Density-matrix conditions for a 12-site piece of the triangular lattice in the Hubbard model

The sites, with one orbital each, lie on a triangular grid:

   1   2
     3
   4   5       6
 7   8   9  10  11
      12

The 18 nearest-neighbour bonds are 1–2–3–4–5, 7–8–9–10–11, 1–3, 3–5, 4–7, 4–8, 5–8, 5–9, 6–10, 6–11, 8–12 and 9–12. The Hamiltonian is H = −t Σ hᵢⱼ + Σ εᵢnᵢ + U Σ nᵢ↑nᵢ↓, where hᵢⱼ = Σσ (c†ᵢσ cⱼσ + h.c.) hops along a bond. Here t = −1 and U = 8, so energies are in units of |t|. The site energy εᵢ is −1 on site 10, and 0 elsewhere.

We bound E₀, the lowest energy of this finite lattice model with 12 electrons and any spin, by minimizing ⟨H⟩ under conditions that every two-electron density matrix obeys. The dual solutions are verified in interval arithmetic.

Bounds are rounded outwards (lower ones down, upper ones up, after a tiny safety margin that can shift even round values). Gaps, gains and their percentages come from the printed numbers.

The one-electron levels are −2.355, −1.969, −1.596, −1.149, −1 (twice), −0.665, 0.306, 1, 1.767, 2.116 and 3.545, so 12 free electrons close a shell below a gap of 0.335. The best determinant found, with Sᶻ = 1, gives E₀ ≤ −4.237 and a Lanczos vector of spin 0 over 853,776 determinants gives E₀ ≤ −5.395, a correlation energy of 1.158.

Averaged over spin rotations and the four permutations of the sites that preserve H, the one- and two-electron density matrices have 2967 distinct entries, which fix ⟨H⟩ and are tied by ⟨Σnᵢ⟩ = 12 and ⟨c†c(Σnᵢ − 12)⟩ = 0. Condition D asks for ⟨A†A⟩ ≥ 0 for every combination A of products cc, which gives blocks of 78 singlet and 66 triplet pairs. Alone, it lets all 66 electron pairs take the ground state of two electrons with the one-body terms divided by 11. That energy is at least −0.3849 for a singlet and −0.3932 for a triplet, so E₀ ≥ 66×(−0.3932) = −25.9512. This puts 6.00 electrons in one orbital.

Q does the same for c†c†, and G for c†c less a constant, with 144 charge and 144 spin operators. T1 and T2 ask for ⟨A†A + AA†⟩ ≥ 0 with A made of ccc or of c†cc, in which three-electron terms cancel. Here their terms lie on at most two sites or on one of the 29 connected triples. Symmetry splits the blocks further.

conditions | largest block | seconds | E₀ ≥ | gap/correlation energy
DQ | 57 | 9.1 | −10.792 | 466%
DG | 102 | 15 | −6.958 | 135%
DQG | 102 | 16 | −6.759 | 118%
DQG + T1 | 142 | 22 | −6.167 | 67%
DQG + T2 terms within a bond | 102 | 22 | −6.607 | 105%
DQG + T2 terms on any two sites | 286 | 25 | −6.118 | 62%
DQG + T1 + T2 | 436 | 60 | −5.804 | 35%

The optima found violate the missing conditions by these lowest eigenvalues, for A with a unit vector of coefficients over distinct products of spin orbitals.

optimum | Q (singlet, triplet) | G (charge, spin) | T1 (spin ½, 3/2) | T2 (spin ½, 3/2)
D | −5.0, −2.0 | −30, −8.0 | −4.8, −1.9 | −24, −6.2
DQ | imposed | −0.82, −1.1 | −0.17, −0.11 | −1.1, −1.1
DG | −0.16, −0.018 | imposed | −0.17, −0.028 | −0.25, −0.10
DQG | imposed | imposed | −0.11, −0.070 | −0.15, −0.085
DQG + T1 | imposed | imposed | imposed | −0.069, −0.054

A most violated T2 operator at the DQG optimum has 0.6%, 70.6% and 28.8% of its weight on one, two and three sites. Of the 0.955 that T1 and T2 gain together, T1 alone brings 62% and T2 within bonds 16%. Taking one block out of DQG lowers its unrounded bound by 0.551 for G's spin block, 0.221 for D's singlets, 0.197 for Q's singlets, 0.175 for G's charge block and 0.002 for D's triplets, and by under 0.001 for Q's triplets. Some of the uncertified optimal moments compare with the symmetry-averaged trial state's as follows.

moment | DQ | DQG | all five | trial state
⟨n₁⟩ | 1.004 | 0.999 | 1.005 | 1.011
⟨n₃⟩ | 1.000 | 0.999 | 0.997 | 0.996
⟨n₄⟩ | 1.002 | 1.001 | 0.997 | 0.991
⟨n₅⟩ | 0.989 | 0.995 | 1.000 | 1.006
⟨n₆⟩ | 1.003 | 0.997 | 0.998 | 1.007
⟨n₁↑n₁↓⟩ | 0.029 | 0.037 | 0.039 | 0.040
⟨n₃↑n₃↓⟩ | 0.039 | 0.052 | 0.058 | 0.047
⟨n₄↑n₄↓⟩ | 0.040 | 0.054 | 0.056 | 0.043
⟨n₅↑n₅↓⟩ | 0.032 | 0.050 | 0.057 | 0.056
⟨n₆↑n₆↓⟩ | 0.025 | 0.033 | 0.032 | 0.036
⟨h₁₂⟩ | −1.149 | −0.700 | −0.725 | −0.898
⟨h₁₃⟩ | −0.563 | −0.498 | −0.399 | −0.252
⟨h₃₄⟩ | −0.691 | −0.586 | −0.589 | −0.304
⟨h₃₅⟩ | −0.871 | −0.606 | −0.631 | −0.816
⟨h₄₅⟩ | −0.615 | −0.489 | −0.386 | −0.236
⟨S₁·S₂⟩ | −1.562 | −0.430 | −0.472 | −0.685
⟨S₁·S₃⟩ | −0.436 | −0.179 | −0.108 | −0.002
⟨S₃·S₄⟩ | −0.458 | −0.219 | −0.255 | −0.043
⟨S₃·S₅⟩ | −0.766 | −0.222 | −0.291 | −0.549
natural occupation 5 | 1.519 | 1.317 | 1.291 | 1.449
natural occupation 6 | 1.517 | 1.313 | 1.287 | 1.366
natural occupation 7 | 1.006 | 1.085 | 1.032 | 0.729
natural occupation 8 | 0.258 | 0.604 | 0.674 | 0.646

As U varies, the first three rungs give these lower bounds.

U | best determinant | trial spin | E₀ ≤ | DQ | DG | DQG | last gap/correlation energy
−4 | −32.534 | 0 | −34.219 | −265.001 | −34.784 | −34.723 | 30%
1 | −14.944 | 0 | −15.124 | −15.796 | −15.253 | −15.193 | 38%
2 | −12.028 | 0 | −12.590 | −14.460 | −13.132 | −12.990 | 71%
4 | −7.325 | 0 | −8.909 | −12.786 | −10.153 | −9.989 | 68%
8 | −4.237 | 0 | −5.395 | −10.792 | −6.958 | −6.759 | 118%
16 | −2.625 | 0 | −3.283 | −8.595 | −4.380 | −4.249 | 147%